Sharing the field among bonds: the XYZ model in a field on a strip of three triangles

Each site has a spin ½ with Pauli matrices X, Y, Z, and a string is a product of these. Enclose the lowest eigenvalue E₀ of
  (a) H = −2X₁X₂ − Y₁Y₂ − 2X₁X₃ + Y₁Y₃ − Z₁Z₃ − 2X₂X₃ − Y₂Y₃ − 4X₂X₄ − Z₂Z₄ − 2X₃X₄ − Y₃Y₄ − 2X₃X₅ + Y₃Y₅ − Z₃Z₅ − 2X₄X₅ − Y₄Y₅ − 6Z₁ − 6Z₂ − 3Z₃ − 6Z₄ − 6Z₅
  (b) H = −5X₁X₂ − 2Y₁Y₂ − Z₁Z₂ − 6X₁X₃ + 2Z₁Z₃ − 9X₂X₃ − 3Y₂Y₃ − Z₂Z₃ − 2X₂X₄ + Y₂Y₄ + 2Z₂Z₄ − 9X₃X₄ − 3Y₃Y₄ − Z₃Z₄ − 6X₃X₅ + 2Z₃Z₅ − 5X₄X₅ − 2Y₄Y₅ − Z₄Z₅ − 6Z₁ − 8Z₂ − 16Z₃ − 8Z₄ − 6Z₅
  (c) H = −5X₁X₂ − 5X₁X₃ − Z₁Z₃ − 5X₂X₃ − Z₂Z₃ − 2X₂X₄ + Y₂Y₄ + Z₂Z₄ − 5X₃X₄ − Z₃Z₄ − 5X₃X₅ − Z₃Z₅ − 5X₄X₅ − 2Z₁ − 8Z₂ − 2Z₃ − 8Z₄ − 2Z₅

Bounds are rounded outwards (lower ones down, upper ones up). Percentages come from the rounded numbers as printed.

(a) Giving each term its own lowest eigenvalue, E₀ ≥ −52. On one bond, ZZ = q = ±1 is conserved, so YY = −qXX and the second Z is q times the first. That leaves two anticommuting strings, so xXX + yYY + zZZ with fields −b and −b′ has the lowest level qz − √((x − qy)² + (b + qb′)²), listed below for q = 1 and then −1. Each site's field may be divided among its bonds so as to raise the total. Split H into the left sides of
  −2X₁X₂ − Y₁Y₂ − 2Z₁ − Z₂ ≥ min(−√(1² + 3²), −√(3² + 1²)) = −√10
  −2X₁X₃ + Y₁Y₃ − Z₁Z₃ − 4Z₁ ≥ min(−1 − √(3² + 4²), 1 − √(1² + 4²)) = −6
  −2X₂X₃ − Y₂Y₃ − 2Z₂ − Z₃ ≥ −√10
  −4X₂X₄ − Z₂Z₄ − 3Z₂ − (7/2)Z₄ ≥ min(−1 − √(4² + (13/2)²), 1 − √(4² + (1/2)²)) = −1 − √233/2
  −2X₃X₄ − Y₃Y₄ − (3/2)Z₃ − (3/2)Z₄ ≥ min(−√(1² + 3²), −√(3² + 0²)) = −√10
  −2X₃X₅ + Y₃Y₅ − Z₃Z₅ − (1/2)Z₃ − 4Z₅ ≥ min(−1 − √(3² + (9/2)²), 1 − √(1² + (7/2)²)) = −1 − 3√13/2
  −2X₄X₅ − Y₄Y₅ − Z₄ − 2Z₅ ≥ −√10
So E₀ ≥ −8 − 4√10 − 3√13/2 − √233/2 ≥ −33.6897.

For an upper bound, take these blocks side by side (unnormalized, with Z = 1 on ↑):
  6|↑↑↑⟩ + |↑↓↓⟩ + |↓↓↑⟩ on sites 1, 3 and 5, with ⟨X₁⟩ = ⟨Y₁⟩ = ⟨X₃⟩ = ⟨Y₃⟩ = ⟨X₅⟩ = ⟨Y₅⟩ = 0, ⟨Z₁⟩ = ⟨Z₅⟩ = ⟨Z₁Z₃⟩ = ⟨Z₃Z₅⟩ = 18/19, ⟨Z₃⟩ = 17/19, ⟨X₁X₃⟩ = ⟨X₃X₅⟩ = 6/19, ⟨Y₁Y₃⟩ = ⟨Y₃Y₅⟩ = −6/19
  6|↑↑⟩ + |↓↓⟩ on sites 2 and 4, with ⟨X₂⟩ = ⟨Y₂⟩ = ⟨X₄⟩ = ⟨Y₄⟩ = 0, ⟨Z₂⟩ = ⟨Z₄⟩ = 35/37, ⟨X₂X₄⟩ = 12/37, ⟨Z₂Z₄⟩ = 1
A term's mean is the product of its parts' means in the blocks. This gives ⟨H⟩ = −2·(6/19) − 6/19 − 18/19 − 4·(12/37) − 1 − 2·(6/19) − 6/19 − 18/19 − 6·(18/19) − 6·(35/37) − 3·(17/19) − 6·(35/37) − 6·(18/19) ≤ −31.4907.

Hence −33.6897 ≤ E₀ ≤ −31.4907, a gap of 7.0% of the trial energy's depth below the spectrum's mean (at 0). Numerically (uncertified) E₀ ≈ −32.1553, so the lower bound has 70% of the slack.

(b) Term by term, E₀ ≥ −107. Split H into the left sides of
  −5X₁X₂ − 2Y₁Y₂ − Z₁Z₂ − 2Z₁ − 2Z₂ ≥ min(−1 − √(3² + 4²), 1 − √(7² + 0²)) = −6
  −6X₁X₃ + 2Z₁Z₃ − 4Z₁ − 4Z₃ ≥ min(2 − √(6² + 8²), −2 − √(6² + 0²)) = −8
  −9X₂X₃ − 3Y₂Y₃ − Z₂Z₃ − 4Z₂ − 4Z₃ ≥ min(−1 − √(6² + 8²), 1 − √(12² + 0²)) = −11
  −2X₂X₄ + Y₂Y₄ + 2Z₂Z₄ − 2Z₂ − 2Z₄ ≥ min(2 − √(3² + 4²), −2 − √(1² + 0²)) = −3
  −9X₃X₄ − 3Y₃Y₄ − Z₃Z₄ − 4Z₃ − 4Z₄ ≥ −11
  −6X₃X₅ + 2Z₃Z₅ − 4Z₃ − 4Z₅ ≥ −8
  −5X₄X₅ − 2Y₄Y₅ − Z₄Z₅ − 2Z₄ − 2Z₅ ≥ −6
So E₀ ≥ −53.

Both values of q tie on every bond, as these fields are tuned to make a product state exact. With ⟨Z⟩ = 1/2 and ⟨X⟩ = √3/2 on every site, ⟨H⟩ = −42·(3/4) + 2·(1/4) − 44·(1/2) = −53. The bounds meet, so E₀ = −53.

(c) Term by term, E₀ ≥ −60. Split H into the left sides of
  −5X₁X₂ − (1/2)Z₁ − (5/2)Z₂ ≥ min(−√(5² + 3²), −√(5² + 2²)) = −√34
  −5X₁X₃ − Z₁Z₃ − (3/2)Z₁ − (3/2)Z₃ ≥ min(−1 − √(5² + 3²), 1 − √(5² + 0²)) = −1 − √34
  −5X₂X₃ − Z₂Z₃ − 4Z₂ + (1/2)Z₃ ≥ min(−1 − √(5² + (7/2)²), 1 − √(5² + (9/2)²)) = −1 − √149/2
  −2X₂X₄ + Y₂Y₄ + Z₂Z₄ − (3/2)Z₂ − (1/2)Z₄ ≥ min(1 − √(3² + 2²), −1 − √(1² + 1²)) = 1 − √13
  −5X₃X₄ − Z₃Z₄ + (1/2)Z₃ − 4Z₄ ≥ −1 − √149/2
  −5X₃X₅ − Z₃Z₅ − (3/2)Z₃ − 2Z₅ ≥ min(−1 − √(5² + (7/2)²), 1 − √(5² + (1/2)²)) = −1 − √149/2
  −5X₄X₅ − (7/2)Z₄ ≥ min(−√(5² + (7/2)²), −√(5² + (7/2)²)) = −√149/2
So E₀ ≥ −3 − √13 − 2√34 − 2√149 ≥ −42.6806.

For an upper bound, take these blocks side by side:
  4|↑⟩ + 3|↓⟩ on site 1, with ⟨X₁⟩ = 24/25, ⟨Z₁⟩ = 7/25
  2|↑⟩ + |↓⟩ on site 2, with ⟨X₂⟩ = 4/5, ⟨Y₂⟩ = 0, ⟨Z₂⟩ = 3/5
  5|↑⟩ + 4|↓⟩ on site 3, with ⟨X₃⟩ = 40/41, ⟨Z₃⟩ = 9/41
  2|↑⟩ + |↓⟩ on site 4, with ⟨X₄⟩ = 4/5, ⟨Y₄⟩ = 0, ⟨Z₄⟩ = 3/5
  4|↑⟩ + 3|↓⟩ on site 5, with ⟨X₅⟩ = 24/25, ⟨Z₅⟩ = 7/25
This gives ⟨H⟩ = −5·(24/25)·(4/5) − 5·(24/25)·(40/41) − (7/25)·(9/41) − 5·(4/5)·(40/41) − (3/5)·(9/41) − 2·(4/5)·(4/5) + (3/5)·(3/5) − 5·(40/41)·(4/5) − (9/41)·(3/5) − 5·(40/41)·(24/25) − (9/41)·(7/25) − 5·(4/5)·(24/25) − 2·(7/25) − 8·(3/5) − 2·(9/41) − 8·(3/5) − 2·(7/25) ≤ −37.3160.

Hence −42.6806 ≤ E₀ ≤ −37.3160, a gap of 14% of the trial energy's depth below the spectrum's mean (at 0). Numerically E₀ ≈ −37.9811, so the lower bound has 88% of the slack.